One electron on the bare nuclei of C₃H₅FO₂ (SMILES O=C(O)CCF)

The 11 nuclei of C₃H₅FO₂ are fixed by this idealized Z-matrix, in bohr and degrees:
O1
C2 O1 2.3
O3 C2 2.55 O1 121
C4 C2 2.85 O1 127 O3 180
C5 C4 2.85 C2 110 O1 0
F6 C5 2.55 C4 109 C2 180
H7 O3 1.85 C2 105 O1 0
H8 C4 2.05 C2 109 O1 −120
H9 C4 2.05 C2 109 O1 120
H10 C5 2.05 C4 112 C2 60
H11 C5 2.05 C4 112 C2 −60
One nonrelativistic electron in ℝ³ has H = −½Δ − Σ Zᵢ/rᵢ in atomic units. We enclose the deepest levels of this ion, C₃H₅FO₂⁴⁷⁺.

Bounds are rounded outwards (lower ones down, upper ones up). Percentages come from the printed numbers.

Near a nucleus Z, the other 10 attract by Φ + U₁ + U₂ + …, where the multipole Uₗ has the angular mean square (Mₗrˡ)²/(2l+1), so M₁ is the field. Its 1s level should be near e = −Z²/2 − Φ. Distances are shown rounded, but all sums use them unrounded.
O1: Φ = 6/2.3 + 8/4.22 + 6/4.62 + 6/5.28 + 9/7.80 + 1/4.22 + 2×1/5.89 + 2×1/5.22 ≈ 9.054, so e ≈ −41.054. The fields, 1.1 from C2, 0.45 from O3, 0.28 from C4, 0.22 from C5 and 6 more, combine to M₁ = 2.06; M₂ = 0.594 and M₃ = 0.222.
C2: Φ = 8/2.3 + 8/2.55 + 6/2.85 + 6/4.67 + 9/6.90 + 1/3.52 + 2×1/4.02 + 2×1/5.18 ≈ 12.479, so e ≈ −30.479. The fields, 1.5 from O1, 1.2 from O3, 0.74 from C4, 0.28 from C5 and 6 more, combine to M₁ = 0.306; M₂ = 0.806 and M₃ = 0.456.
O3: Φ = 8/4.22 + 6/2.55 + 6/4.48 + 6/6.95 + 9/8.87 + 1/1.85 + 2×1/4.98 + 2×1/7.55 ≈ 8.672, so e ≈ −40.672. The fields, 0.92 from C2, 0.45 from O1, 0.30 from C4, 0.29 from H7 and 6 more, combine to M₁ = 1.78; M₂ = 0.471 and M₃ = 0.197.
C4: Φ = 8/4.62 + 2×6/2.85 + 8/4.48 + 9/4.40 + 1/6.03 + 2×1/2.05 + 2×1/4.09 ≈ 11.406, so e ≈ −29.406. The fields, 0.74 from C2, 0.74 from C5, 0.46 from F6, 0.40 from O3 and 6 more, combine to M₁ = 1.02; M₂ = 0.369 and M₃ = 0.236.
C5: Φ = 8/5.28 + 6/4.67 + 8/6.95 + 6/2.85 + 9/2.55 + 1/8.18 + 2×1/4.03 + 2×1/2.05 ≈ 11.182, so e ≈ −29.182. The fields, 1.4 from F6, 0.74 from C4, 0.29 from O1, 0.28 from C2 and 6 more, combine to M₁ = 0.981; M₂ = 0.503 and M₃ = 0.320.
F6: Φ = 8/7.80 + 6/6.90 + 8/8.87 + 6/4.40 + 6/2.55 + 1/10.3 + 2×1/4.89 + 2×1/3.74 ≈ 7.554, so e ≈ −48.054. The fields, 0.92 from C5, 0.31 from C4, 0.13 from O1, 0.13 from C2 and 6 more, combine to M₁ = 1.71; M₂ = 0.460 and M₃ = 0.149.

Cutting space into disjoint balls and their exterior, with Neumann conditions, lowers every level. For a nucleus alone in a ball of radius d, the slopes of hydrogen's regular s and p solutions at Zd give floors, in units of Z²: F (d = 1.2) has its first two levels above −0.501×81 and −0.136×81; O (d = 0.7) has its first two levels above −0.503×64 and −0.181×64; C (d = 0.8) has its first two levels above −0.509×36 and −0.193×36; H (d = 0.5) has no level under −3.056. In C2's ball the others attract by at most Σ Z/(distance − 0.8) ≈ 8/1.5 + 8/1.75 + 6/2.05 + 6/3.87 + 9/6.10 + 1/2.72 + 2×1/3.22 + 2×1/4.38, which rounds up to 17.4. The exterior's potential is harmonic, so it is lowest on some ball's surface. For each ball, here are that attraction, the floors under its first two levels, and the floor under the potential on its surface.
ball | others | first | second | surface
O1 | 11.3 | −43.5 | −22.9 | −22.8
C2 | 17.4 | −35.8 | −24.4 | −24.9
O3 | 10.8 | −43.0 | −22.4 | −22.3
C4, C5 | 15.1 | −33.5 | −22.1 | −22.6
F6 | 11.1 | −51.7 | −22.2 | −18.6
H8 (the worst H) | 13.6 | −16.7 | – | −15.6
So at most 6 levels lie under ρ = −24.9, set by C2's surface, and the ground energy is at least −51.7, against −1152 for the united atom.

With that count, Temple's lower bound lies about σ²/(−24.9 − e) under the energy of a trial function with variance σ². A plain 1s has σ² ≈ M₁²/Z² + 9M₂²/2Z⁴ + 45M₃²/Z⁶. The factor 1 + Σ Uₗ(1/(lZ²) + r/((l+1)Z)), over l ≤ L, cancels those multipoles and gains about 9M₁²/4Z⁴ + 15M₂²/2Z⁶ + 525M₃²/8Z⁸.
O1: σ² ≈ 2.06²/64 + 0.594²/910 + 0.222²/5825 ≈ 0.067, and with every remainder bounded it is at most 0.067, costing 0.067/16.2 = 0.0041. Polarizing gains 0.0023 + 1.0×10⁻⁵ + 1.9×10⁻⁷, and leaves σ² ≤ 0.00060, 5.7×10⁻⁵, 4.4×10⁻⁵ for L = 1, 2, 3.
C2: σ² ≈ 0.306²/36 + 0.806²/288 + 0.456²/1037 ≈ 0.0051, and with every remainder bounded it is at most 0.0053, costing 0.0053/5.58 = 0.00095. Polarizing gains 0.00016 + 0.00010 + 8.1×10⁻⁶, and leaves σ² ≤ 0.0027, 0.00028, 3.3×10⁻⁵ for L = 1, 2, 3.
O3: σ² ≈ 1.78²/64 + 0.471²/910 + 0.197²/5825 ≈ 0.050, and with every remainder bounded it is at most 0.050, costing 0.050/15.8 = 0.0032. Polarizing gains 0.0017 + 6.3×10⁻⁶ + 1.5×10⁻⁷, and leaves σ² ≤ 0.00037, 3.4×10⁻⁵, 2.5×10⁻⁵ for L = 1, 2, 3.
C4: σ² ≈ 1.02²/36 + 0.369²/288 + 0.236²/1037 ≈ 0.029, and with every remainder bounded it is at most 0.030, costing 0.030/4.51 = 0.0067. Polarizing gains 0.0018 + 2.2×10⁻⁵ + 2.2×10⁻⁶, and leaves σ² ≤ 0.00060, 0.00012, 4.0×10⁻⁵ for L = 1, 2, 3.
C5: σ² ≈ 0.981²/36 + 0.503²/288 + 0.320²/1037 ≈ 0.028, and with every remainder bounded it is at most 0.029, costing 0.029/4.28 = 0.0068. Polarizing gains 0.0017 + 4.1×10⁻⁵ + 4.0×10⁻⁶, and leaves σ² ≤ 0.0011, 0.00018, 4.8×10⁻⁵ for L = 1, 2, 3.
F6: σ² ≈ 1.71²/81 + 0.460²/1458 + 0.149²/11810 ≈ 0.036, and with every remainder bounded it is at most 0.037, costing 0.037/23.2 = 0.0016. Polarizing gains 0.0010 + 3.0×10⁻⁶ + 3.4×10⁻⁸, and leaves σ² ≤ 0.00020, 1.1×10⁻⁵, 7.8×10⁻⁶ for L = 1, 2, 3.

Lehmann's method treats the 6 functions together: if (H−λ)(H−ρ) is negative on the span of m of them, m levels lie between λ and ρ. Terms between sites are bounded by Cauchy–Schwarz. This and Ritz's upper bounds take 0.7 s of interval arithmetic. The table has each level's enclosure without polarization, its widths before rounding as L grows, and the best enclosure.
level | near | L=0 | widths at L=1, 2, 3 | best | width/Φ
1 | F6 | [−48.0554, −48.0537] | 9×10⁻⁶, 4×10⁻⁷, 3×10⁻⁷ | [−48.0547638, −48.0547634] | 5×10⁻⁶%
2 | O1 | [−41.0581, −41.0539] | 4×10⁻⁵, 3×10⁻⁶, 2×10⁻⁶ | [−41.056249, −41.056246] | 3×10⁻⁵%
3 | O3 | [−40.6752, −40.6719] | 2×10⁻⁵, 2×10⁻⁶, 1×10⁻⁶ | [−40.673724, −40.673721] | 3×10⁻⁵%
4 | C2 | [−30.48044, −30.47949] | 0.0005, 5×10⁻⁵, 7×10⁻⁶ | [−30.479781, −30.479773] | 6×10⁻⁵%
5 | C4 | [−29.4126, −29.4059] | 0.0001, 3×10⁻⁵, 1×10⁻⁵ | [−29.407768, −29.407758] | 9×10⁻⁵%
6 | C5 | [−29.1884, −29.1817] | 0.0003, 4×10⁻⁵, 1×10⁻⁵ | [−29.18349, −29.18347] | 0.0002%

The O levels spread over at least 0.382, from O1 up to O3. The C levels spread over at least 1.29, from C2 up to C5. To more digits O1's e is in [−41.0539042, −41.0539041], so level 2 lies between 0.00234 and 0.00235 below it. The balls' −51.7 was 7.6% too low.